Choosing moments to bound the energy of a C₂₂H₁₆ hydrocarbon with four hexagons in the Hubbard model

The molecule is C₂₂H₁₆, with the SMILES c1ccc(-c2ccc3ccc(-c4ccccc4)cc3c2)cc1. Its 22 carbons, numbered in that order, have one π orbital each, and the 25 bonds are 1–2–…–17, 18–19–20, 21–22, 1–22, 4–21, 5–20, 8–19, 11–18 and 12–17. The Hamiltonian is H = −t Σ hᵢⱼ + U Σ nᵢ↑nᵢ↓, where hᵢⱼ = Σσ (c†ᵢσ cⱼσ + h.c.) hops along a bond. Here t = 1 and U = 3, so energies are in units of t.

E₀ is the lowest energy of this finite lattice model with 22 π electrons. Which of 10 families of constraints raise a lower bound on it most?

Bounds are rounded outwards (lower ones down, upper ones up), and in the table of candidates, shares between 1.5% and 2% are rounded down. Unless stated otherwise, gaps and percentages come from the printed numbers.

The Hückel levels are ±2.4229, ±2.2143, ±2.0304, ±1.6751, ±1.4142, ±1.2313, ±1 (three times), ±0.7004 and ±0.5392, so 22 free electrons close a shell below a gap of 1.0784, at a total of −30.46. With the interaction, the best determinant found, which breaks spin symmetry with |n↑ − n↓| up to 0.61, gives E₀ ≤ −14.6537, and a matrix-product state of bond dimension 200 gives E₀ ≤ −17.2107. Their difference, 2.5570, serves as the correlation energy.

A ground state makes the matrix ⟨A†B⟩ positive semidefinite for A, B in any list of operators, and has ⟨A†(Σnᵢ − 22)⟩ = 0, so the least ⟨H⟩ under these conditions is a lower bound. The first list has 1, cᵢσ, nᵢ, nᵢ↑nᵢ↓, cᵢ↑cᵢ↓, the spins Sᵢ and their adjoints. Averaging over spin rotations, particle–hole conjugation and the eight permutations of the atoms that preserve H leaves 388 unknown moments, and the bound is −30.4559, which up to rounding is no better than dropping the interaction. No state has the optimal moments found. They make atom 5 empty, single and double with probabilities p₀ = 0.000, p₁ = 1.000 and p₂ = 0.000, for which Cauchy–Schwarz limits √(⟨h₄₅⟩² + ⟨h₅₆⟩² + ⟨h₅,₂₀⟩²) to √(8p₁)(√p₀ + √p₂) = 0.00, yet they have √(0.745² + 1.117² + 1.344²) = 1.90.

At atom 4 the equations of motion are
  [c₄↑, H] = −c₃↑ − c₅↑ − c₂₁↑ + 3n₄↓c₄↑,
  [n₄↓c₄↑, H] = 3n₄↓c₄↑ − (n₄↓c₃↑ − S⁻₄c₃↓ + c†₃↓c₄↑c₄↓) − (n₄↓c₅↑ − S⁻₄c₅↓ + c†₅↓c₄↑c₄↓) − (n₄↓c₂₁↑ − S⁻₄c₂₁↓ + c†₂₁↓c₄↑c₄↓).
They suggest some of these 10 candidates, each taken together with adjoints, spin-rotated images and i ↔ j:
- Hubbard operators: nᵢ↓cᵢ↑ on the 22 atoms
- bond hops: c†ᵢσ cⱼσ′ on the 25 bonds
- spin-dressed electrons: Sᶻᵢcⱼ↑ + S⁻ᵢcⱼ↓ on the 25 bonds
- charge-dressed electrons: nᵢcⱼ↑ on the 25 bonds
- pair-dressed holes: c†ⱼ↓cᵢ↑cᵢ↓ on the 25 bonds
- electron triples: cᵢ↑cᵢ↓cⱼ↑ on the 25 bonds
- exchange operators: Sᵢ·Sⱼ on the 25 bonds
- distant charge dressings: nᵢcₖ↑ on the 34 pairs i, k two bonds apart
- distant pair dressings: c†ₖ↓cᵢ↑cᵢ↓ on the 34 pairs i, k two bonds apart
- three-site density matrices: ρ ⪰ 0 on the 34 connected triples

Each round tries every candidate left. The table gives the share of the remaining gap that it closes, and the best is kept. A row ends when its family is kept, and too large means over 3500 moments. Nothing tried in round 6 reaches 2%, so we stop there. Figures for sets whose bounds aren't printed use unrounded values.

candidate | round 1 | round 2 | round 3 | round 4 | round 5 | round 6
Hubbard operators | 89%
bond hops | 81% | 0% | 7% | 0.4% | 1.8% | too large
spin-dressed electrons | 0% | 52%
charge-dressed electrons | 57% | 22% | 4% | 12% | 18%
pair-dressed holes | 46% | 8% | 1% | 15%
electron triples | 0% | 0% | 0% | 0.1% | 0.5% | 0%
exchange operators | 0% | 0% | 0% | 0% | 0% | 0%
distant charge dressings | 0% | 5% | 6% | 7% | too large | too large
distant pair dressings | 0% | 2% | 5% | 8% | too large | too large
three-site density matrices | 68% | 13% | 12%

round | added | moments | largest block | seconds for the kept set | E₀ ≥ | gap/correlation energy
1 | Hubbard operators | 504 | 20 | 0.09 | −18.7332 | 60%
2 | spin-dressed electrons | 989 | 40 | 0.4 | −17.9368 | 28%
3 | three-site density matrices | 1384 | 40 | 1.5 | −17.8465 | 25%
4 | pair-dressed holes | 2110 | 60 | 3.4 | −17.7491 | 21%
5 | charge-dressed electrons | 3144 | 80 | 9.5 | −17.6497 | 17%

The spin-dressed electrons work together with the Hubbard operators: they raise the bound by under 0.001 in round 1, but by 0.7964 in round 2. Once the Hubbard operators are in, the gain from bond hops falls from 10.700 to under 0.001. Leaving one family out of the final set multiplies its gap by 2.5 (Hubbard operators), 1.71 (spin-dressed electrons), 1.18 (three-site density matrices), 1.27 (pair-dressed holes) and 1.23 (charge-dressed electrons).

Here are some uncertified moments of the optima found, beside the symmetry-averaged trial state's. Spin correlations are left out where the energy needn't fix them yet.

moment | round 1 | round 2 | round 5 | trial state
⟨n₁↑n₁↓⟩ | 0.118 | 0.130 | 0.138 | 0.145
⟨n₂↑n₂↓⟩ | 0.121 | 0.133 | 0.138 | 0.145
⟨n₃↑n₃↓⟩ | 0.115 | 0.129 | 0.136 | 0.145
⟨n₄↑n₄↓⟩ | 0.133 | 0.147 | 0.154 | 0.161
⟨n₅↑n₅↓⟩ | 0.132 | 0.146 | 0.152 | 0.161
⟨n₆↑n₆↓⟩ | 0.114 | 0.128 | 0.134 | 0.145
⟨n₇↑n₇↓⟩ | 0.113 | 0.127 | 0.134 | 0.143
⟨h₁₂⟩ | 1.145 | 1.148 | 1.156 | 1.164
⟨h₂₃⟩ | 1.179 | 1.180 | 1.179 | 1.187
⟨h₃₄⟩ | 1.052 | 1.071 | 1.088 | 1.111
⟨h₄₅⟩ | 0.796 | 0.749 | 0.739 | 0.665
⟨h₅₆⟩ | 1.013 | 0.999 | 1.006 | 0.998
⟨h₅,₂₀⟩ | 1.084 | 1.132 | 1.146 | 1.211
⟨h₆₇⟩ | 1.215 | 1.243 | 1.250 | 1.290
⟨S₁·S₂⟩ | – | −0.323 | −0.300 | −0.279
⟨S₂·S₃⟩ | – | −0.337 | −0.311 | −0.289
⟨S₃·S₄⟩ | – | −0.288 | −0.259 | −0.247
⟨S₄·S₅⟩ | – | −0.175 | −0.119 | −0.079
⟨S₅·S₆⟩ | – | −0.262 | −0.228 | −0.198
⟨S₅·S₂₀⟩ | – | −0.321 | −0.295 | −0.295

With the multipliers checked in interval arithmetic, the families kept give −17.6497 ≤ E₀ ≤ −17.2107. For other values of U, here is the bracket with the first list and Hubbard operators, and the share of it that one more family closes.

U | 1 | 2 | 4 | 8 | 16
E₀ ≤ | −25.309 | −20.884 | −14.287 | −8.007 | −4.149
E₀ ≥ | −25.554 | −21.725 | −16.366 | −10.563 | −5.931
bond hops | 0% | 0% | 0% | 0% | 0%
spin-dressed electrons | 51% | 54% | 50% | 50% | 54%
charge-dressed electrons | 25% | 23% | 20% | 19% | 16%
pair-dressed holes | 10% | 9% | 7% | 4% | 2%
electron triples | 0% | 0% | 0% | 0% | 0%
exchange operators | 0% | 0% | 0% | 0% | 0%
distant charge dressings | 10% | 7% | 3% | 1% | 0.2%
distant pair dressings | 6% | 4% | 2% | 0.5% | 0.1%
three-site density matrices | 8% | 11% | 16% | 27% | 39%